Choosing N-representability conditions beyond P, Q and G: 6 electrons in 6 orbitals of the penta-2,4-dieniminium ion with its C4–C5–N–H13 dihedral at 50°

The penta-2,4-dieniminium ion (C₅H₈N⁺, SMILES C=C/C=C/C=[NH2+], with its heavy atoms numbered from the left), turned about its C5–N bond so that the dihedral C4–C5–N–H13 is 50° (from 0°). Bond lengths in Å: C4–C5 1.40; C5–N 1.30; N–H14 1.01. We keep 6 electrons in 6 localized RHF/6-31G orbitals, and freeze the other 38. Filled in the mean field: 1 = σ(C5–N), 2 = σ(N–H14), 3 = p(N). Empty: 4 = π*(C4–C5–N), 5 = σ*(N–H14), 6 = σ*(C5–N).

H = Σ h_pq E_pq + ½ Σ (pq|rs)(E_pq E_rs − δ_qr E_ps), where E_pq = a_p†a_q + b_p†b_q, and a and b annihilate up and down electrons. Our bounds are for this finite model, defined by these rounded integrals, with h_pq = h_qp, (pq|rs) = (qp|rs) = (rs|pq) and all others zero. Repulsion integrals under 15 were replaced by their mean field. All energies are in millihartree.
h11 = −4053, h22 = −3761, h33 = −3312, h44 = −2232, h55 = −2579, h66 = −2661, h12 = −200, h13 = −3, h15 = −55, h16 = 459, h23 = 22, h24 = −98, h25 = −511, h26 = 51, h34 = −338, h45 = −8, h46 = −4, h56 = 44
(11|11) = 809, (11|22) = 487, (11|33) = 562, (11|44) = 482, (11|55) = 444, (11|66) = 726, (22|22) = 760, (22|33) = 533, (22|44) = 323, (22|55) = 675, (22|66) = 479, (33|33) = 585, (33|44) = 374, (33|55) = 476, (33|66) = 534, (44|44) = 500, (44|55) = 294, (44|66) = 498, (55|55) = 671, (55|66) = 436, (66|66) = 708
(12|12) = 23, (13|13) = 58, (14|14) = 23, (15|15) = 20, (16|16) = 168, (23|23) = 47, (24|24) = 16, (25|25) = 166, (26|26) = 24, (34|34) = 59, (35|35) = 22, (36|36) = 28, (46|46) = 36, (56|56) = 19
(11|16) = −49, (11|25) = 125, (11|26) = −34, (11|34) = 33, (22|12) = 30, (22|15) = 27, (22|16) = −116, (22|23) = −18, (22|24) = 52, (22|25) = 58, (22|34) = 97, (22|45) = 22, (33|12) = 17, (33|16) = −109, (33|24) = 23, (33|25) = 123, (33|34) = 94, (33|45) = 16, (33|56) = 15, (44|16) = 61, (44|25) = 58, (44|26) = −21, (44|34) = −38, (55|12) = 18, (55|15) = 22, (55|16) = −107, (55|23) = −21, (55|24) = 41, (55|34) = 84, (55|45) = 16, (66|16) = −28, (66|25) = 124, (66|26) = −25, (66|34) = 24, (66|45) = 15
(12|15) = 19, (12|16) = −16, (12|26) = −16, (12|56) = −15, (13|23) = 26, (13|36) = −25, (13|46) = −29, (14|36) = −16, (14|46) = 19, (15|56) = −17, (16|24) = −25, (16|25) = −54, (16|34) = −75, (23|24) = 16, (23|35) = 25, (24|34) = 18, (25|34) = 35, (25|35) = −15, (25|45) = 15, (26|56) = 18

How cheaply can we bound the energy E of the lowest singlet to within 1? The variational 2-RDM (two-electron reduced density matrix) lower bound, or bootstrap, is a semidefinite program. Its unknowns are the one- and two-body moments (expectation values), and it minimizes ⟨H⟩ under conditions that the true state meets. The moments that it finds, the minimizer, need not be those of any state. They can be taken real, and averaged over spin rotations. We start with the sum rules ⟨N⟩ = 6, ⟨E_pq N⟩ = 6⟨E_pq⟩ and ⟨S²⟩ = 0, and with ⟨O†O⟩ ≥ 0 for every O that removes two electrons (the P condition), adds two (Q) or moves one (G). At each step we try further conditions, going on to larger ones, up to a limit, if none gains much. We shortlist them by their results, and from that list keep the cheapest that meets the target, or else the cheapest that gains at least two thirds as much as the best.

For orbital 1, say, α1 = a1†a1, β1 = b1†b1, α1′ = 1 − α1, n1 = E11, m1 = 2 − n1, S1 is its spin, and z1, s1 and d1 project on zero, single and double occupation. A configuration lists the number of electrons in each orbital. The upper bound comes from a truncated configuration-interaction (CI) trial state, here multireference CISD (up to two electrons moved from 222000 or 202020), at −14071.97. Its main configurations, with their weights rounded down, are 222000 97.3%, 202020 0.67%, 121101 0.49%, 221100 0.44%, 022002 0.34%, 220200 0.30%. We build several such states with the help of full CI, which is affordable here, and pick one with a small error. Full CI also guides the search, by showing how much is left to gain. Numbers are computed in floating point unless they are called proved. Proved bounds are rounded outwards. Unproved energies and gains can be off by 1 in their last digit, as we round them so that they add up. Working uses the printed numbers, an expectation value given without working uses the unrounded moments, and a 0 may be a small number rounded.

Step 1. P, Q and G give −14075.26, which leaves a gap of 3.29. We show a few of the moments, rounded, in units of 10⁻⁴. We mostly pick ones that differ a lot from the trial state's, or that a test below depends on.
moment | meaning | trial state | minimizer
d6 | σ*(C5–N) doubly occupied | 38 | 46
m2n5 | holes in σ(N–H14) times electrons in σ*(N–H14) | 305 | 341
m3n5 | holes in p(N) times electrons in σ*(N–H14) | 27 | 131
n5n6 | electrons in σ*(N–H14) times electrons in σ*(C5–N) | 13 | 109
S1·S6 | spin correlation of σ(C5–N) and σ*(C5–N) | −44 | −48
E21² | a pair from σ(C5–N) to σ(N–H14) | 21 | 56
E41E63 | electrons from σ(C5–N) to π*(C4–C5–N) and from p(N) to σ*(C5–N) | −282 | −167
Against the trial state, the minimizer changes the terms of H that move no electrons by +6.0. Among the others, it saves most on moving two electrons from σ(C5–N) and p(N) to π*(C4–C5–N) and σ*(C5–N) (−1.7), then an electron from σ(C5–N) to σ*(C5–N) (−0.9), then an electron from p(N) to π*(C4–C5–N) (−0.9).
With K = n4 + n5 + n6 electrons excited, ⟨K(K − 1)⟩/⟨K⟩ would be 1 for double excitations alone. It is 0.93 in the trial state and 1.62 in the minimizer, whose excitations come in larger bunches.

To find the numbered tests, we scan thousands of simple inequalities at the minimizer, and pick a few that it breaks, favouring short ones with a large estimated gain. For contrast, we sometimes add one that it meets.

(1) An odd number of electrons in σ(N–H14), p(N) and σ*(N–H14) leaves a net spin. With Y = m2 + m3 − n5 − 1 and T = S2 + S3 + S5, Y + 2Tz is odd, so its square is at least 1, and averaging over rotations gives 3Y² + 4T² ≥ 3.
⟨Y²⟩ = ⟨1 − m2 − m3 + 3 n5 + 2 z2 + 2 z3 + 2 d5 + 2 m2m3 − 2 m2n5 − 2 m3n5⟩ = 10000 − 187 − 229 + 3(186) + 2(79) + 2(61) + 2(83) + 2(105) − 2(341) − 2(131) = 9854
⟨T²⟩ = ⟨¾ s2 + ¾ s3 + ¾ s5 + 2 S2·S3 + 2 S2·S5 + 2 S3·S5⟩ = ¾(29) + ¾(108) + ¾(20) + 2(5) + 2(−15) + 2(−6) ≈ 86
⟨3Y² + 4T² − 3⟩ = 3(9854) + 4(86) − 30000 = −94, which is impossible. The trial state gives 20.1.

(2) W = 2 S1·S6 + S4·S6 vanishes unless σ*(C5–N) has an unpaired electron. If only orbital 1 has one too, W ≥ −3/2, and if only 4 has, W ≥ −¾. If both have, W is ¾ in the quartet and −¾ ± ½√3 in the doublets. So, rounding down, W ≥ −(13/8) s6.
⟨(13/8) s6 + 2 S1·S6 + S4·S6⟩ = (13/8)(66) + 2(−48) + (−23) = −11.75, which is impossible. The trial state gives 3.3.

Erdahl's T1 condition is ⟨O†O + OO†⟩ ≥ 0 for any sum O of products of three annihilators. The three-body terms cancel.
(3) This tests the amplitude for moving a pair from σ(N–H14) to p(N) with the T1 operators u = a2b2a5, v = a1b1a5 and w = a3b3a5, writing (u,v) for ⟨u†v + vu†⟩.
(u,u) = ⟨α2β2α5 + α2′β2′α5′⟩ = ⟨½ n5 + z2 − ½ m2n5⟩ = ½(186) + 79 − ½(341) = 1.5
(v,v) = ⟨α1β1α5 + α1′β1′α5′⟩ = ⟨½ n5 + z1 − ½ m1n5⟩ = ½(186) + 43 − ½(81) = 95.5
(w,w) = ⟨α3β3α5 + α3′β3′α5′⟩ = ⟨½ n5 + z3 − ½ m3n5⟩ = ½(186) + 61 − ½(131) = 88.5
(u,v) = ⟨a2†b2†b1a1⟩ = ⟨½ E21²⟩ = ½(56) = 28
(u,w) = ⟨a3†b3†b2a2⟩ = ⟨½ E32²⟩ = ½(60) = 30
(v,w) = ⟨a3†b3†b1a1⟩ = ⟨½ E31²⟩ = ½(36) = 18
For O = 5u − v − w, (O,O) = 25(1.5) + 95.5 + 88.5 − 10(28) − 10(30) + 2(18) = −322.5, which is impossible. The trial state gives 91.

(4) Let T = S2 + S3 + S4, the spin of σ(N–H14), p(N) and π*(C4–C5–N), and X = s4 − s2 − s3. If just 4 is singly occupied, X = 1 and a spin is left over, so T² ≥ ¾. Otherwise X ≤ 0. So T² ≥ ¾X.
⟨T² − ¾X⟩ = ⟨(3/2) s2 + (3/2) s3 + 2 S2·S3 + 2 S2·S4 + 2 S3·S4⟩ = (3/2)(29) + (3/2)(108) + 2(5) + 2(−13) + 2(−81) = 27.5, so it holds. The trial state gives 55.

T2 is like T1, but for products of a creator followed by two annihilators. Braces limit O to some orbitals. Three sets in braces give the orbitals for each of O's three factors. We can ask that a few orbitals have a positive reduced density matrix, with only the electron numbers and spins that the other orbitals can complete. Its higher moments are new unknowns, shared with any other condition on those orbitals.
A condition's cost is its number of Lagrange multipliers: one for an equation or inequality, and r(r + 1)/2 for each spin block with r rows, which makes 2034 for P, Q and G. Its least eigenvalue is that of its matrix at the current minimizer, in the moments' units, with a row for each distinct product of operators. Its gain is the rise in the bound when we add it and solve again. A density matrix has a row for each allowed state. Higher moments are chosen to make the least eigenvalue as large as possible, even where kept conditions share them.
To search for good orbitals for a type of condition, we estimate the gains of many choices, solve with up to three of the most promising, and list the best. Other candidates may just take the orbitals of a numbered test. In all we solve with 18 conditions, and list 11.
condition | cost | least eigenvalue | gain
(1) for every choice of orbitals | 20 | – | 0.08
T2 on {2,5} | 39 | −0.64 | 0.01
T1 on {5}{1,2,3}{1,2,3} | 51 | −14 | 0.37
(4) for every choice of orbitals | 60 | – | 0.00
T1 on {5}{1,2,3}{1,2,3,5} | 84 | −14 | 0.47
density matrix of {2,3,5} | 105 | −1.2 | 0.36
density matrix of {1,4,6} | 105 | −0.27 | 0.21
(2) for every choice of orbitals | 120 | – | 0.08
density matrices of {1,5,6} and {2,4,5} | 210 | −1.5 | 0.64
T1 on {2,3,4,5} | 220 | −21 | 0.66
T2 on {1,4,6}†{2,5}{4,5} | 276 | −13 | 0.22
We keep T1 on {5}{1,2,3}{1,2,3,5}, and the gap falls to 2.82.

Step 2.
moment | meaning | trial state | minimizer
d6 | σ*(C5–N) doubly occupied | 38 | 46
m1n6 | holes in σ(C5–N) times electrons in σ*(C5–N) | 205 | 237
m2m3 | holes in σ(N–H14) times holes in p(N) | 20 | 93
m3n5 | holes in p(N) times electrons in σ*(N–H14) | 27 | 108
E41E63 | electrons from σ(C5–N) to π*(C4–C5–N) and from p(N) to σ*(C5–N) | −282 | −188
⟨K(K − 1)⟩/⟨K⟩ is 1.45, against 0.93 in the trial state.

(5) This tests the amplitude for moving a pair from σ(C5–N) to σ(N–H14) with the T1 operators u = a1b1a6, v = a2b2a6 and w = a3b3a6.
(u,u) = ⟨α1β1α6 + α1′β1′α6′⟩ = ⟨½ n6 + z1 − ½ m1n6⟩ = ½(156) + 41 − ½(237) = 0.5
(v,v) = ⟨α2β2α6 + α2′β2′α6′⟩ = ⟨½ n6 + z2 − ½ m2n6⟩ = ½(156) + 78 − ½(78) = 117
(w,w) = ⟨α3β3α6 + α3′β3′α6′⟩ = ⟨½ n6 + z3 − ½ m3n6⟩ = ½(156) + 58 − ½(110) = 81
(u,v) = ⟨a2†b2†b1a1⟩ = ⟨½ E21²⟩ = ½(42) = 21
(u,w) = ⟨a3†b3†b1a1⟩ = ⟨½ E31²⟩ = ½(39) = 19.5
(v,w) = ⟨a3†b3†b2a2⟩ = ⟨½ E32²⟩ = ½(37) = 18.5
For O = 6u − v − w, (O,O) = 36(0.5) + 117 + 81 − 12(21) − 12(19.5) + 2(18.5) = −233, which is impossible. The trial state gives 93. Mixing in 233/326 ≈ 71% of the trial state would repair it, so alone it can close at most that much of the gap.

(6) W = 5 S1·S6 − 3 S3·S6 vanishes unless σ*(C5–N) has an unpaired electron. If only orbital 1 has one too, W ≥ −15/4, and if only 3 has, W ≥ −¾. If both have, W is ½ in the quartet and −4 or 3 in the doublets. So W ≥ −4 s6.
⟨4 s6 + 5 S1·S6 − 3 S3·S6⟩ = 4(64) + 5(−48) − 3(15) = −29, which is impossible. The trial state gives 12.1.

T2′ extends T2 by letting each of its two squares add its own single annihilators, on any of the same orbitals, to O. Doublet or quartet limits O to that spin.
We solve with 37 conditions, and list 12. From a long list like this one we also drop some at random, but never the best of all.
condition | cost | least eigenvalue | gain
(5) alone | 1 | – | 0.07
(5) with any coefficients | 6 | −5.9 | 0.08
(6) for every choice of orbitals | 120 | – | 0.03
density matrices of {1,4,6} and {1,5,6} | 210 | −1.2 | 0.25
T1 on {2,3,4,5} | 220 | −19 | 0.32
doublet T2 on {1,4,6}†{5}{2,3,4,5} | 231 | −9.6 | 0.11
T2 on {2,4,5} | 423 | −5.9 | 0.14
T2′ on {4,6}†{1,6}{1,3,4} | 520 | −5.6 | 0.20
doublet T2 on {5,6}†{1,3,4}{1,5,6} | 595 | −16 | 0.12
T1 on {1,2,3,5,6} | 875 | −17 | 0.82
quartet T2 on {2,3,6}†{1,2,3,4}{2,3,4,5,6} | 903 | −18 | 0.75
T1 on {1,2,3,6}{1,2,3,6}{2,3,4,5,6} | 1514 | −23 | 1.17
We keep T1 on {1,2,3,5,6}, and the gap falls to 2.00.

Step 3. The unit is now 10⁻⁵.
moment | meaning | trial state | minimizer
m2n4 | holes in σ(N–H14) times electrons in π*(C4–C5–N) | 262 | 801
m3n4 | holes in p(N) times electrons in π*(C4–C5–N) | 2365 | 3047
m3n5 | holes in p(N) times electrons in σ*(N–H14) | 268 | 864
n4n5 | electrons in π*(C4–C5–N) times electrons in σ*(N–H14) | 153 | 700
E43 | an electron from p(N) to π*(C4–C5–N) | −8842 | −8720
⟨K(K − 1)⟩/⟨K⟩ is 1.29, against 0.93 in the trial state.

(7) The spin of σ(C5–N) can't pair fully with p(N) and σ*(C5–N) at once. They have spin j ≤ 1, and its product with a spin ½ is at least −(j + 1)/2. So S1·(S3 + S6) ≥ −s1.
⟨s1 + S1·S3 + S1·S6⟩ = 696 + (−180) + (−485) = 31, so it holds. The trial state gives 69.

(8) This tests the amplitude for moving an electron from π*(C4–C5–N) to σ*(N–H14) with the T1 operators u = a1b2a6, v = b2a3a4, w = a2a3b5 and x = a2b4a5.
(u,u) = ⟨α1β2α6 + α1′β2′α6′⟩ = ⟨½ n6 + ¼ m1m2 − ¼ m1n6 − ¼ m2n6 − ⅓ S1·S2 + ⅓ S1·S6 − ⅓ S2·S6⟩ = 30
(v,v) = ⟨β2α3α4 + β2′α3′α4′⟩ = ⟨½ n4 + ¼ m2m3 − ¼ m2n4 − ¼ m3n4 − ⅓ S2·S3 − ⅓ S2·S4 + ⅓ S3·S4⟩ = 86
(w,w) = ⟨α2α3β5 + α2′α3′β5′⟩ = ⟨½ n5 + ¼ m2m3 − ¼ m2n5 − ¼ m3n5 + ⅓ S2·S3 − ⅓ S2·S5 − ⅓ S3·S5⟩ = 141
(x,x) = ⟨α2β4α5 + α2′β4′α5′⟩ = ⟨½ m2 − ¼ m2n4 − ¼ m2n5 + ¼ n4n5 − ⅓ S2·S4 + ⅓ S2·S5 − ⅓ S4·S5⟩ = 35
(u,v) = ⟨−a1†a6†a4a3⟩ = ⟨−⅙ E13E64 + ⅙ E63E14⟩ = −44
(u,w) = 0
(u,x) = 0
(v,w) = ⟨−a2†b5†b2a4⟩ = ⟨⅙ E54m2 − ⅓ E52E24⟩ = −102
(v,x) = 0
(w,x) = ⟨−a5†b4†b5a3⟩ = ⟨−⅙ E43n5 − ⅓ E53E45⟩ = −37
For O = 2u + 2v + w + x, (O,O) = 4(30) + 4(86) + 141 + 35 + 8(−44) + 4(0) + 4(0) + 4(−102) + 4(0) + 2(−37) = −194, which is impossible. The trial state gives 88. So alone it can close at most 194/282 ≈ 69% of the gap.

We solve with 15 conditions, and list 9.
condition | cost | least eigenvalue | gain
(7) alone | 1 | – | 0.00
(8) alone | 1 | – | 0.04
T1 on {2}{1,3,4}{4,5,6} | 189 | −44 | 0.09
T1 on {2,3,4,5} | 220 | −157 | 0.09
T1 on {5}{1,2,3,4}{3,4,5,6} | 345 | −76 | 0.11
density matrices of {1,3,6}, {1,4,6}, {2,4,5} and {3,4,5} | 420 | −7.0 | 0.11
T2 on {2,4,5} | 423 | −37 | 0.05
T2 on {1,2,3,4}†{2,5}{3,4,5} | 1200 | −131 | 0.10
T1 on {1,2,3,6}{1,2,3,6}{2,3,4,5,6} | 1514 | −161 | 0.46
We keep T1 on {1,2,3,6}{1,2,3,6}{2,3,4,5,6}, and the gap falls to 1.54.

Step 4. The unit is now 10⁻⁴.
moment | meaning | trial state | minimizer
m3 | holes in p(N) | 183 | 214
n4 | electrons in π*(C4–C5–N) | 182 | 214
m3n4 | holes in p(N) times electrons in π*(C4–C5–N) | 236 | 289
E61 | an electron from σ(C5–N) to σ*(C5–N) | −130 | −150
E61E43 | electrons from σ(C5–N) to σ*(C5–N) and from p(N) to π*(C4–C5–N) | 1334 | 1379
Against the trial state, the minimizer changes the terms of H that move no electrons by +3.77. Among the others, it saves most on moving an electron from σ(C5–N) to σ*(C5–N) (−0.78), then two electrons from σ(C5–N) and p(N) to π*(C4–C5–N) and σ*(C5–N) (−0.77), then an electron from p(N) to π*(C4–C5–N) (−0.72).

We solve with 22 conditions, and list 10.
condition | cost | least eigenvalue | gain
density matrices of {1,4,6}, {2,4,5} and {3,4,5} | 315 | −0.19 | 0.02
T1 on {5}{1,2,3,4}{3,4,5,6} | 345 | −4.3 | 0.02
T2 on {2,4,5} | 423 | −0.97 | 0.01
T2 on {1,2,4,6}†{1,3}{1,4,6} | 1200 | −1.3 | 0.05
doublet T2 on {2,3,4,5}†{2,4,5}{3,4,5} | 1596 | −5.0 | 0.01
T1 on {1,2,6}{4,5,6}{1,2,3,4,5} | 1602 | −3.1 | 0.12
all of T1 | 2695 | −5.6 | 0.27
T2′ on {2,3,4,5} | 2928 | −6.1 | 0.05
T2 on {1,2,3,4,5,6}†{2,5}{3,4,6} | 3294 | −3.2 | 0.07
T2′ on {1,2,3,4,6}†{4,6}{1,2,3,4} | 4285 | −2.5 | 0.08
We keep all of T1, and the gap falls to 1.27.

Step 5.
moment | meaning | trial state | minimizer
m3 | holes in p(N) | 183 | 211
n4 | electrons in π*(C4–C5–N) | 182 | 210
m3n4 | holes in p(N) times electrons in π*(C4–C5–N) | 236 | 285
E61 | an electron from σ(C5–N) to σ*(C5–N) | −130 | −151
E43² | a pair from p(N) to π*(C4–C5–N) | −1103 | −1253

We solve with 5 conditions, and list 4.
condition | cost | least eigenvalue | gain
density matrix of {1,2,4,6} | 860 | −0.03 | 0.06
T1 on {1,2,6}{4,5,6}{1,2,3,4,5} | 1602 | 0 | 0.00
T2′ on {1,2,3,4,5,6}†{1,3,6}{1,2,3,4,6} | 11076 | −2.4 | 0.14
all of T2′ | 30201 | −5.5 | 0.48
The last addition has cut the gain of T1 on {1,2,6}{4,5,6}{1,2,3,4,5} from 0.12 to 0.00. We keep all of T2′, and the gap falls to 0.79.

These five additions cost 35369, and meet the target. Leaving out each addition in turn would lose 0.00, 0.00, 0.00, 0.00 and 0.48. So all of T1, the costliest that the target can spare, could now be dropped, which would save 2695 and leave a gap of 0.79. For comparison, P, Q and G would leave 1.27 with all of T1 at a cost of 2695.

For the conditions that we kept, the Lagrange multipliers write H as a constant plus terms with nonnegative expectation values (a sum-of-squares certificate, too long to print). Rounding them and the trial state, checking in exact arithmetic and rounding the result outwards proves −14072.77 ≤ E ≤ −14071.97.
Evaluating the certificate in the trial state shows where the remaining gap is, rounded so as to add up: 0.01 in P, 0.01 in Q, 0.15 in G and 0.62 in all of T2′. The other conditions have under 0.01 each. Full CI gives −14072.68, so 0.71 of the gap is the trial state's own error.